Replacing an exponential by a rational function for a Yukawa well in four dimensions

(a) A particle in four dimensions has H = −∇² + V with V = −1/r − 8e^(−r)/r (ħ²/2m = 1). E₀ is its lowest energy. Enclose E₀ using only rational arithmetic for the lower bound.
(b) As in (a), with V = −1/r − 20e^(−r)/r.

Bounds are rounded outwards (lower ones down, upper ones up). Gaps and percentages come from the rounded numbers as printed.

(a) The ground state has no node, so work among radial states. Here ∇²ψ = ψ″ + 3ψ′/r, with weight r³.

For real W(r), integrating ‖ψ′ + Wψ‖² by parts gives H = A†A + U, with A = d/dr + W and U = V + div W − W², where div W = W′ + 3W/r (it is enough to treat ψ that vanish near r = 0). As A†A ≥ 0, E₀ ≥ inf U, and a number lies under U if the difference can be written with no negative term. Cutting the series of e^r makes the well deeper, so V may be replaced by a rational function under it.

With V ≥ −1/r − 8/(r + r²) and W = 2(5r + 8)/(5(r + 1)),
  div W − W² = −2(50r³ + 85r² − 52r − 120)/(25r(r + 1)²)
  r(r + 1)²(U + 13/3) = r³/3 + 13r²/15 − 113r/75 + 3/5 = (r − 2/3)²(r/3 + 59/45) + 7r/75 + 7/405 ≥ 0
so E₀ ≥ −13/3 > −4.334.

With V ≥ −1/r − 8/(r + r² + r³/2) and W = (15r + 26)/(8(r + 1)),
  div W − W² = −(225r³ + 420r² − 220r − 624)/(64r(r + 1)²)
  r(r + 1)²(r² + 2r + 2)(U + 57/16) = 3r⁵/64 − 11r⁴/32 + 135r³/32 + 15r²/8 − 9r/2 + 3/2 = (r − 1/2)²[(3/64)r(r − 19/6)² + 1321r/384 + 375/64] + 391r/1024 + 9/256 ≥ 0
so E₀ ≥ −57/16 > −3.563.

Upper bound. With the true V, ψ = e^(−ar) has ⟨H⟩ = a² − 2a/3 − (16a/3)(2a/(2a + 1))³, least near a = 2.68. For a = 8/3, E₀ ≤ 64/9 − 16/9 − (128/9)(16/19)³ < −3.159.

So −3.563 ≤ E₀ ≤ −3.159, a gap of 5.6% of the kinetic energy (7.16). Numerically (uncertified) E₀ ≈ −3.1761. On the same scale the lower bounds −4.334 and −3.563 miss it by 16% and 5.4%, and the upper by 0.24%.

(b) With V ≥ −1/r − 20/(r + r²) and W = (56r + 71)/(10(r + 1)),
  div W − W² = −(3136r³ + 6272r² + 1381r − 2130)/(100r(r + 1)²)
  r(r + 1)²(U + 842/25) = 58r³/25 + 91r²/25 − 213r/100 + 3/10 = (r − 1/4)²(58r/25 + 24/5) + r/8 ≥ 0
so E₀ ≥ −842/25 = −33.68.

With V ≥ −1/r − 20/(r + r² + r³/2) and W = (34r + 43)/(6(r + 1)),
  div W − W² = −(1156r³ + 2312r² + 517r − 774)/(36r(r + 1)²)
  r(r + 1)²(r² + 2r + 2)(U + 161/5) = 4r⁵/45 − 29r⁴/45 + 2587r³/180 + 158r²/15 − 659r/90 + 1 = (r − 1/4)²[(4/45)r(r − 4)² + 424r/45 + 16] + r⁴/9 + 19r³/6 ≥ 0
so E₀ ≥ −161/5 = −32.2.

Upper bound. With the true V, ψ = e^(−ar) has ⟨H⟩ = a² − 2a/3 − (40a/3)(2a/(2a + 1))³, least near a = 6.83. For a = 27/4, E₀ ≤ 729/16 − 9/2 − 90(27/29)³ < −31.571.

So −32.200 ≤ E₀ ≤ −31.571, a gap of 1.3% of the kinetic energy (46.6). Numerically (uncertified) E₀ ≈ −31.5835. On the same scale the lower bounds −33.680 and −32.200 miss it by 4.5% and 1.3%, and the upper by 0.027%.